Quantum Max Cut on a graph with 12 vertices and 20 edges, with weights

On 12 qubits, hᵢⱼ = (1 − SWAPᵢⱼ)/2 projects on a singlet. Bound the top eigenvalue λ of Σ w hᵢⱼ over the 20 edges:
w = 3 on 1–2, 3–4, 6–7, 8–9, 11–12
w = 2 on 1–5, 2–10, 3–10, 4–5, 5–6, 5–9, 5–12, 7–10, 8–10, 10–11
w = 1 on 2–3, 2–11, 3–8, 7–8, 7–11

Bounds are rounded outwards (lower ones down, upper ones up). Percentages come from the printed bounds, and the share of λ that the matching achieves is rounded down.

Any state's score bounds λ from below. A maximum cut, {1,4,6,9,10,12} | {2,3,5,7,8,11}, misses 2–3, 2–11, 3–8, 7–8, 7–11, and scores 35/2 as a product state. Singlets on the matching 1–2, 3–4, 5–12, 6–7, 8–9, 10–11 leave 1/4 on the other edges, and score 16 + 24/4 = 22.

From above, a star of d edges has Σh ≤ (d+1)/2, so the positive parts of 2⟨h⟩ − 1 form a fractional matching. Its dual, yᵢ + yⱼ ≥ w with y = 2 on {2,3,7,8,11} and 1 on {1,4,5,6,9,12} (0 elsewhere), gives λ ≤ (40 + 16)/2 = 28.

Squares of Hermitian operators are nonnegative, and expand by h² = h and {hᵢⱼ, hᵢₖ} = (hᵢⱼ + hᵢₖ − hⱼₖ)/2. Images are under the 10 symmetries generated by (3 11)(4 12)(6 9)(7 8) and (1 4)(2 3)(8 11)(9 12).
  (4 − 3h₁,₂ − 2h₁,₅)² = 16 − 12h₁,₂ − 9h₁,₅ − 3h₂,₅, weight 56, 5 images
  (8 − 5h₁,₂ − 2(h₂,₃ + h₂,₁₁) − 4h₂,₁₀)² = 64 − 35h₁,₂ − 17(h₂,₃ + h₂,₁₁) − 30h₂,₁₀ − 5(h₁,₃ + h₁,₁₁) − 10h₁,₁₀ − 4(h₃,₁₀ + h₁₀,₁₁) − 2h₃,₁₁, weight 6, 5 images
  (3 − (h₁,₅ + h₄,₅ + h₅,₆ + h₅,₉ + h₅,₁₂))² = 9 − 3(h₁,₅ + h₄,₅ + h₅,₆ + h₅,₉ + h₅,₁₂) − 0.5(h₁,₄ + h₁,₆ + h₁,₉ + h₁,₁₂ + h₄,₆ + h₄,₉ + h₄,₁₂ + h₆,₉ + h₆,₁₂ + h₉,₁₂), weight 28
  (5 − 2(h₂,₁₀ + h₃,₁₀ + h₇,₁₀ + h₈,₁₀ + h₁₀,₁₁))² = 25 − 8(h₂,₁₀ + h₃,₁₀ + h₇,₁₀ + h₈,₁₀ + h₁₀,₁₁) − 2(h₂,₃ + h₂,₇ + h₂,₈ + h₂,₁₁ + h₃,₇ + h₃,₈ + h₃,₁₁ + h₇,₈ + h₇,₁₁ + h₈,₁₁), weight 45
The weighted sum is ≥ 0, with constant 5×56×16 + 5×6×64 + 28×9 + 45×25 = 7777. Dropping non-edges, each coefficient of −h should reach 294w:
  1–2, 3–4, 6–7, 8–9, 11–12: 56×12 + 6×35 = 882
  1–5, 4–5, 5–6, 5–9, 5–12: 56×9 + 28×3 = 588
  2–3, 2–11, 3–8, 7–8, 7–11: 2×6×17 + 45×2 = 294
  2–10, 3–10, 7–10, 8–10, 10–11: 6×30 + 2×6×4 + 45×8 = 588
So λ ≤ 7777/294 < 26.4524.

Diagonalization certifies 24.66755 ≤ λ ≤ 24.66756. Measured from the lower end, the stars are 14% off and these squares 7.2%. At level k of a hierarchy, a semidefinite program finds the best sum of squares of degree-k polynomials in Paulis or swaps:
  Pauli level 1 (12 moments): λ ≤ 32.5838, 32% off
  swap level 1 (183 moments): λ ≤ 24.8705, 0.82% off
  Pauli level 2 (183 moments, 0.2 s): λ ≤ 24.7179, 0.20% off
  swap level 1 plus products of two edges (806 moments, 2 s): λ ≤ 24.66756, <0.001% off

Uncertified ⟨h⟩ at swap level 1 (in brackets, the top eigenstate), for one edge of each symmetry class: 0.88 (0.90) on 1–2, 0.53 (0.51) on 1–5, 0.21 (0.19) on 2–3, 0.53 (0.51) on 2–10.

Total spin 6 scores 0. For each lower total spin S, the top eigenvalue, and its bound from swap level 1 with ⟨hS²⟩ = S(S+1)⟨h⟩ imposed:
  S = 5, irrep [11,1], dimension 12 − 1 = 11: x/2 ≈ 6.791, where x² − 18x + 60 = 0; bound 6.827
  S = 4, irrep [10,2], dimension 66 − 12 = 54: 12.915; bound 13.393
  S = 3, irrep [9,3], dimension 220 − 66 = 154: 16.460; bound 17.832
  S = 2, irrep [8,4], dimension 495 − 220 = 275: 19.843; bound 21.478
  S = 1, irrep [7,5], dimension 792 − 495 = 297: 23.085; bound 23.825
  S = 0, irrep [6,6], dimension 924 − 792 = 132: 24.668; bound 24.863
Only S = 0 has a bound reaching λ.

By the printed squares alone, the matching achieves 22/26.4524 ≥ 83.1% of λ.